Spectral gap of a quantum graph with twelve vertices and 15 wires

The wires are EF of length 1; CD, EI, FJ, GK, HL of length 2; AB, AD, BC, DE of length 3; AC, BH, CF, DG, GH of length 4. The Hamiltonian is −d²/dx², with ψ continuous and outgoing slopes that add up to zero at each vertex, so λ₁ = 0. Bound the gap λ₂. How far does it rise when two vertices are merged?

Bounds are rounded outwards (lower ones down, upper ones up). Percentages and ratios come from the printed bounds.

Cutting EI, FJ, GK or HL disconnects the graph, so rearrangement compares it only with an interval of the same length 43 (Nicaise): λ₂ ≥ π²/1849 ≥ 0.00533.

From above, take ψ linear on each wire, with A = −2, B = 2, C = −4, D = −3, E = −9, F = −9, G = 9, H = 11, I = −10, J = −10, K = 10, L = 12.

wire | ℓ | ∫ψ′² | ∫ψ | ∫ψ²
AB | 3 | 16/3 | 0 | 4
AC | 4 | 1 | −12 | 112/3
AD | 3 | 1/3 | −15/2 | 19
BC | 3 | 12 | −3 | 12
BH | 4 | 81/4 | 26 | 196
CD | 2 | 1/2 | −7 | 74/3
CF | 4 | 25/4 | −26 | 532/3
DE | 3 | 12 | −18 | 117
DG | 4 | 36 | 12 | 84
EF | 1 | 0 | −9 | 81
EI | 2 | 1/2 | −19 | 542/3
FJ | 2 | 1/2 | −19 | 542/3
GH | 4 | 1 | 40 | 1204/3
GK | 2 | 1/2 | 19 | 542/3
HL | 2 | 1/2 | 23 | 794/3
all | 43 | 290/3 | −1/2 | 5881/3

With its mean removed, λ₂ ≤ (290/3)/(5881/3 − (−1/2)²/43) = 49880/1011529 ≤ 0.04932.

On all such functions, ∫ψ′² − 0.048∫ψ² has the diagonal (0.7567, 0.7567, 1.125, 1.225, 1.737, 1.638, 0.84, 0.84, 0.468, 0.468, 0.468, 0.468) and the off-diagonals −1.008 for ℓ = 1, −0.516 for ℓ = 2, −0.3573 for ℓ = 3 and −0.282 for ℓ = 4. Of its pivots 0.757, 0.588, 0.611, −0.014, 10.9, 4.67, 1.02, 1.06, 0.312, 0.293, 0.130, 0.011, one is negative, so these functions' gap exceeds 0.048. The rest of a general ψ vanishes at the vertices, adds its energy without a cross term, and costs at least π²/16. By Cauchy–Schwarz, 1/λ₂ ≤ 1/0.048 + 16/π², so λ₂ ≥ 0.04453. Dividing the wires into equal elements, the same two arguments give:

length | nodes | lower | upper | width/upper | time
1 | 40 | 0.04705 | 0.04728 | 0.49% | 9 ms
1/2 | 83 | 0.047081 | 0.047139 | 0.12% | 8 ms
1/4 | 169 | 0.047089 | 0.047104 | 0.032% | 30 ms
1/8 | 341 | 0.0470913 | 0.0470949 | 0.0076% | 0.1 s

On a wire of length ℓ, a solution of energy k² is fixed by its end values, which allows an exact count. The number of levels below k² is Σ⌊kℓ/π⌋ plus the number of negative Gaussian pivots of the vertex matrix with diagonal Σ cot kℓ and off-diagonals −1/sin kℓ.

Here every kℓ is below π, so only the pivots count.

k | pivots, A to L | count
0.217 | 3.47, 2.69, 2.75, −0.268, 18.2, 16.2, 4.59, 4.76, 1.41, 1.31, 0.584, 0.00020 | 1
0.21701 | 3.47, 2.69, 2.75, −0.269, 18.1, 16.2, 4.58, 4.76, 1.41, 1.31, 0.584, −9.0×10⁻⁵ | 2

The count alone gives 0.0470890 ≤ λ₂ ≤ 0.0470934, and its lower bound is 8.8 times the first one. The elements' best lower bound is sharper, so in all 0.0470913 ≤ λ₂ ≤ 0.0470934.

Merging is one constraint, so the new gap lies between λ₂ and λ₃. The same count gives λ₃ ≤ 0.09577, and is repeated for eight of the 66 pairs, starting where the trial ψ differs most.

merged | trial ψ at its vertices | new λ₂ ≥ | new λ₂ ≤ | change of midpoint
I with L | −10, 12 | 0.077919 | 0.077920 | +65%
J with K | −10, 10 | 0.073271 | 0.073272 | +56%
D with L | −3, 12 | 0.066960 | 0.066961 | +42%
B with J | 2, −10 | 0.056584 | 0.056585 | +20%
B with K | 2, 10 | 0.051085 | 0.051087 | +8.5%
D with E | −3, −9 | 0.054796 | 0.054798 | +16%
K with L | 10, 12 | 0.047374 | 0.047375 | +0.60%
H with L | 11, 12 | 0.047377 | 0.047378 | +0.61%

Among these, the largest rise is 65%, for I with L.